A particle on a sawtooth ring of three triangles with four leads

A particle hops with amplitude −1 along the bonds 1–2, 1–3, 1–5, 1–6, 2–3, 3–4, 3–5, 4–5, 5–6, and along semi-infinite chains: one at site 1, one at site 3, one at site 5 and one at site 6. The graph's sites have energies ε, and the chains' sites 0. Is the bottom of the spectrum, E₀, a bound state below the band edge −2?
  (a) ε = (0, 0, 0, −1, 0, 0)
  (b) ε = (1, 0, 2, 2, 0, 1)
  (c) ε = (0, 0, 0, 0, 0, 0)
  (d) ε = (0, 1, 1, 1, 1, 0)

Bounds are rounded outwards (lower ones down, upper ones up). Percentages come from the rounded numbers as printed.

(a) No hopping is positive, so for any positive ψ, H minus the ratios Hψ/ψ is a sum of squares. The least ratio is therefore a lower bound, even if ψ is not normalizable. Let ψ change by a factor x with each step out along a chain, where the ratio is then −x − 1/x. With x = 3/10 and ψ = (21, 12, 22, 17, 22, 13), Hψ on the graph is
  −12 − 22 − 22 − 13 − 63/10 = −753/10, −21 − 22 = −43, −21 − 12 − 17 − 22 − 33/5 = −393/5, −17 − 22 − 22 = −61, −21 − 22 − 17 − 13 − 33/5 = −398/5, −21 − 22 − 39/10 = −469/10
The least ratio is −199/55 there and −109/30 outside, so E₀ ≥ −109/30 ≥ −3.6334.

For an upper bound, take x = 1/3 and ψ = (5, 3, 5, 4, 5, 3). A chain at site i has the amplitudes ψᵢx, ψᵢx², …, which add ψᵢ²x²/(1 − x²) to the squared norm and −2ψᵢ²x/(1 − x²) to the energy. Over the chains Σψᵢ² = 84, so ⟨H⟩ = [−2(15 + 25 + 25 + 15 + 15 + 20 + 25 + 20 + 15) − 16 − 84·(3/4)]/[109 + 84·(1/8)] = −858/239 ≤ −3.5899. As that is below −2, the particle binds.

Hence −3.6334 ≤ E₀ ≤ −3.5899, a gap of 2.7% of the trial state's binding energy (3.5899 − 2 = 1.5899). Numerically (uncertified) E₀ ≈ −3.5955, so the lower bound has 87% of the slack.

(b) With x = 3/7 and ψ = (9, 6, 7, 4, 11, 6), Hψ is
  9 − 6 − 7 − 11 − 6 − 27/7 = −174/7, −9 − 7 = −16, 14 − 9 − 6 − 4 − 11 − 3 = −19, 8 − 7 − 11 = −10, −9 − 7 − 4 − 6 − 33/7 = −215/7, 6 − 9 − 11 − 18/7 = −116/7
The least ratio is −215/77 there and −58/21 outside, so E₀ ≥ −215/77 ≥ −2.7923.

For an upper bound, take x = 3/7 and ψ = (6, 4, 5, 3, 8, 4). Over the chains Σψᵢ² = 141, so ⟨H⟩ = [−2(24 + 30 + 48 + 24 + 20 + 15 + 40 + 24 + 32) + 36 + 50 + 18 + 16 − 141·(21/20)]/[166 + 141·(9/40)] ≤ −2.7414. As that is below −2, the particle binds.

Hence −2.7923 ≤ E₀ ≤ −2.7414, a gap of 6.9% of the trial state's binding energy (2.7414 − 2 = 0.7414). Numerically E₀ ≈ −2.7474, so the lower bound has 88% of the slack.

(c) With x = 1/3 and ψ = (30, 17, 30, 17, 30, 19), Hψ is
  −17 − 30 − 30 − 19 − 10 = −106, −30 − 30 = −60, −30 − 17 − 17 − 30 − 10 = −104, −30 − 30 = −60, −30 − 30 − 17 − 19 − 10 = −106, −30 − 30 − 19/3 = −199/3
The least ratio is −53/15 there and −10/3 outside, so E₀ ≥ −53/15 ≥ −3.5334.

For an upper bound, take x = 1/3 and ψ = (5, 3, 5, 3, 5, 3). Over the chains Σψᵢ² = 84, so ⟨H⟩ = [−2(15 + 25 + 25 + 15 + 15 + 15 + 25 + 15 + 15) − 84·(3/4)]/[102 + 84·(1/8)] = −262/75 ≤ −3.4933. As that is below −2, the particle binds.

Hence −3.5334 ≤ E₀ ≤ −3.4933, a gap of 2.7% of the trial state's binding energy (3.4933 − 2 = 1.4933). Numerically E₀ ≈ −3.4962, so the lower bound has 93% of the slack.

(d) With x = 2/5 and ψ = (21, 9, 15, 8, 16, 14), Hψ is
  −9 − 15 − 16 − 14 − 42/5 = −312/5, 9 − 21 − 15 = −27, 15 − 21 − 9 − 8 − 16 − 6 = −45, 8 − 15 − 16 = −23, 16 − 21 − 15 − 8 − 14 − 32/5 = −242/5, −21 − 16 − 28/5 = −213/5
The least ratio is −213/70 there and −29/10 outside, so E₀ ≥ −213/70 ≥ −3.0429.

For an upper bound, take x = 2/5 and ψ = (9, 4, 6, 3, 7, 6). Over the chains Σψᵢ² = 202, so ⟨H⟩ = [−2(36 + 54 + 63 + 54 + 24 + 18 + 42 + 21 + 42) + 16 + 36 + 9 + 49 − 202·(20/21)]/[227 + 202·(4/21)] ≤ −2.9772. As that is below −2, the particle binds.

Hence −3.0429 ≤ E₀ ≤ −2.9772, a gap of 6.7% of the trial state's binding energy (2.9772 − 2 = 0.9772). Numerically E₀ ≈ −2.9825, so the lower bound has 92% of the slack.